Ground state of 3 logarithmic charges on the half-line x > −6 beside 2 fixed charges

3 classical unit charges move on the half-line x > −6, with the pair energy −ln|x − x′|. Each also has the energy U(x) = x − 5 ln|x + 6| − 2 ln|x|, from a uniform field, a charge 5 fixed at −6 and a charge 2 fixed at 0. Find the lowest energy E₀, and how many charges lie on each side of 0.

Bounds, including the cost of any other n, are rounded outwards (lower ones down, upper ones up). Gaps come from the printed bounds.

With the order fixed, and the number n of charges left of 0, every term is convex, so the energy lies above its tangent plane and a stationary point is that sector's minimum. Following Stieltjes, let y = Π(x − x_i). The force on x_i from the other mobile charges is y″/(2y′), and must equal U′ = 1 − 5/(x + 6) − 2/x. So (x² + 6x)y″ + (−2x² + 2x + 24)y′ vanishes at all 3 zeros of y, and is a multiple of y. The leading power fixes the factor as −6x + λ, with λ still free.

Moving −6xy to the left leaves a tridiagonal eigenvalue problem for λ:
1 ↦ 6x
x ↦ 4x² + 2x + 24
x² ↦ 2x³ + 6x² + 60x
x³ ↦ 12x³ + 108x²
The leading minors of λ minus this matrix, by the three-term recursion, are
λ
λ² − 2λ − 144
λ³ − 8λ² − 372λ + 864
λ⁴ − 20λ³ − 492λ² + 5760λ + 20736

The last has 4 real roots. Each gives a y with a different n, as isolating its zeros in interval arithmetic shows, so every sector is covered. Σx and E use the unrounded zeros.
λ | Σx | zeros | n | E, at least
−18.952 | 15.476 | 2.159, 4.774, 8.542 | 0 | −33.3886
−2.956 | 7.478 | −3.296, 3.447, 7.327 | 1 | −36.144029
12.649 | −0.324 | −3.811, −2.283, 5.77 | 2 | −35.7355
29.259 | −8.63 | −4.14, −2.913, −1.577 | 3 | −32.1293
Each sector attains its E, so −36.144029 ≤ E₀ ≤ −36.144028, with n = 1. Any other n costs at least 0.40 more. For n = 1, y ≈ x³ − 7.478x² − 10.26x + 83.25.

Cluster bounds, for comparison. Averaging over all subsets of m charges, E is 6/(m(m − 1)) times the mean energy of a subset in the weaker field tU, with t = (m − 1)/2. The same equation gives a subset's minimum. The last column is the gap per pair, relative to the unit coupling.
m | t | best positions | minimum | factor | lower bound | gap
2 | 1/2 | −3.273, 5.709 | −12.56387 | 3 | −37.692 | 52%